Density-matrix conditions for a 12-site piece of the triangular lattice in the Hubbard model

The sites, with one orbital each, lie on a triangular grid:

 1   2
   3   4   5
         6   7   8   9
              10  11
                12

The 19 nearest-neighbour bonds are 1–2–…–9, 10–11–12, 1–3, 2–4, 4–6, 5–7, 7–10, 8–10, 8–11, 9–11 and 10–12. The Hamiltonian is H = −t Σ hᵢⱼ + U Σ nᵢ↑nᵢ↓, where hᵢⱼ = Σσ (c†ᵢσ cⱼσ + h.c.) hops along a bond. Here t = 1 and U = 8, so energies are in units of t.

We bound E₀, the lowest energy of this finite lattice model with 10 electrons and any spin, by minimizing ⟨H⟩ under conditions that every two-electron density matrix obeys. The dual solutions are verified in interval arithmetic.

Bounds are rounded outwards (lower ones down, upper ones up). Gaps, gains and their percentages come from the printed numbers.

The one-electron levels are −3.415, −2.866, −1.936, −0.618, −0.371, 0.495, 1 (twice), 1.333, 1.597, 1.618 and 2.161, so 10 free electrons close a shell below a gap of 0.866. The best determinant found, with Sᶻ = 1, gives E₀ ≤ −7.110 and a Lanczos vector of spin 1 over 627,264 determinants gives E₀ ≤ −9.501, a correlation energy of 2.391.

Averaged over spin rotations and the eight permutations of the sites that preserve H, the one- and two-electron density matrices have 1767 distinct entries, which fix ⟨H⟩ and are tied by ⟨Σnᵢ⟩ = 10 and ⟨c†c(Σnᵢ − 10)⟩ = 0. Condition D asks for ⟨A†A⟩ ≥ 0 for every combination A of products cc, which gives blocks of 78 singlet and 66 triplet pairs. Alone, it lets all 45 electron pairs take the ground state of two electrons with the one-body terms divided by 9. That energy is at least −0.7051 for a singlet and −0.6979 for a triplet, so E₀ ≥ 45×(−0.7051) = −31.7295. This puts 7.74 electrons in one orbital.

Q does the same for c†c†, and G for c†c less a constant, with 144 charge and 144 spin operators. T1 and T2 ask for ⟨A†A + AA†⟩ ≥ 0 with A made of ccc or of c†cc, in which three-electron terms cancel. Here their terms lie on at most two sites or on one of the 29 connected triples. Symmetry splits the blocks further.

conditions | largest block | seconds | E₀ ≥ | gap/correlation energy
DQ | 41 | 2.5 | −14.811 | 222%
DG | 70 | 4.4 | −11.597 | 88%
DQG | 70 | 5.4 | −11.304 | 75%
DQG + T1 | 87 | 4.7 | −10.852 | 57%
DQG + T2 terms within a bond | 70 | 4.2 | −11.161 | 69%
DQG + T2 terms on any two sites | 194 | 5.5 | −10.778 | 53%
DQG + T1 + T2 | 269 | 12 | −10.361 | 36%

The optima found violate the missing conditions by these lowest eigenvalues, for A with a unit vector of coefficients over distinct products of spin orbitals.

optimum | Q (singlet, triplet) | G (charge, spin) | T1 (spin ½, 3/2) | T2 (spin ½, 3/2)
D | −3.9, −3.9 | −15, −31 | −3.0, −2.0 | −15, −15
DQ | imposed | −0.47, −0.72 | −0.12, −0.061 | −0.66, −0.72
DG | −0.070, −0.00051 | imposed | −0.075, −0.034 | −0.091, −0.069
DQG | imposed | imposed | −0.068, −0.031 | −0.081, −0.065
DQG + T1 | imposed | imposed | imposed | −0.051, −0.053

A most violated T2 operator at the DQG optimum has 1%, 68% and 31% of its weight on one, two and three sites. Of the 0.943 that T1 and T2 gain together, T1 alone brings 48% and T2 within bonds 15%. Taking one block out of DQG lowers its unrounded bound by 1.821 for D's singlets, 0.707 for G's spin block, 0.293 for Q's singlets, 0.077 for G's charge block and 0.014 for D's triplets, and by under 0.001 for Q's triplets. Some of the uncertified optimal moments compare with the symmetry-averaged trial state's as follows.

moment | DQ | DQG | all five | trial state
⟨n₁⟩ | 0.866 | 0.877 | 0.894 | 0.940
⟨n₂⟩ | 0.773 | 0.800 | 0.793 | 0.780
⟨n₄⟩ | 0.857 | 0.820 | 0.806 | 0.756
⟨n₅⟩ | 0.782 | 0.805 | 0.811 | 0.816
⟨n₇⟩ | 0.864 | 0.840 | 0.834 | 0.815
⟨n₁↑n₁↓⟩ | 0.005 | 0.015 | 0.021 | 0.022
⟨n₂↑n₂↓⟩ | 0.003 | 0.020 | 0.026 | 0.029
⟨n₄↑n₄↓⟩ | 0.006 | 0.023 | 0.032 | 0.038
⟨n₅↑n₅↓⟩ | 0.003 | 0.021 | 0.026 | 0.030
⟨n₇↑n₇↓⟩ | 0.010 | 0.025 | 0.034 | 0.044
⟨h₁₂⟩ | 0.861 | 0.724 | 0.644 | 0.469
⟨h₂₃⟩ | 1.182 | 0.895 | 0.901 | 1.071
⟨h₂₄⟩ | 0.667 | 0.652 | 0.680 | 0.745
⟨h₄₅⟩ | 0.748 | 0.669 | 0.659 | 0.631
⟨h₅₆⟩ | 1.259 | 0.952 | 0.914 | 1.055
⟨S₁·S₂⟩ | −0.471 | −0.235 | −0.172 | −0.072
⟨S₂·S₃⟩ | −0.737 | −0.237 | −0.258 | −0.390
⟨S₂·S₄⟩ | −0.235 | −0.144 | −0.152 | −0.111
⟨S₄·S₅⟩ | −0.310 | −0.148 | −0.140 | −0.077
natural occupation 4 | 1.619 | 1.284 | 1.247 | 1.464
natural occupation 5 | 1.608 | 1.266 | 1.237 | 1.007
natural occupation 6 | 0.313 | 0.591 | 0.686 | 0.972
natural occupation 7 | 0.182 | 0.353 | 0.372 | 0.455

As U varies, the first three rungs give these lower bounds.

U | best determinant | trial spin | E₀ ≤ | DQ | DG | DQG | last gap/correlation energy
−4 | −28.022 | 0 | −29.749 | −181.581 | −30.486 | −30.322 | 33%
1 | −16.240 | 0 | −16.383 | −16.946 | −16.450 | −16.434 | 36%
2 | −14.085 | 0 | −14.656 | −16.162 | −14.927 | −14.870 | 37%
4 | −10.285 | 0 | −12.073 | −15.384 | −13.050 | −12.904 | 46%
8 | −7.110 | 1 | −9.501 | −14.811 | −11.597 | −11.304 | 75%
16 | −5.236 | 1 | −7.772 | −14.441 | −10.773 | −10.198 | 96%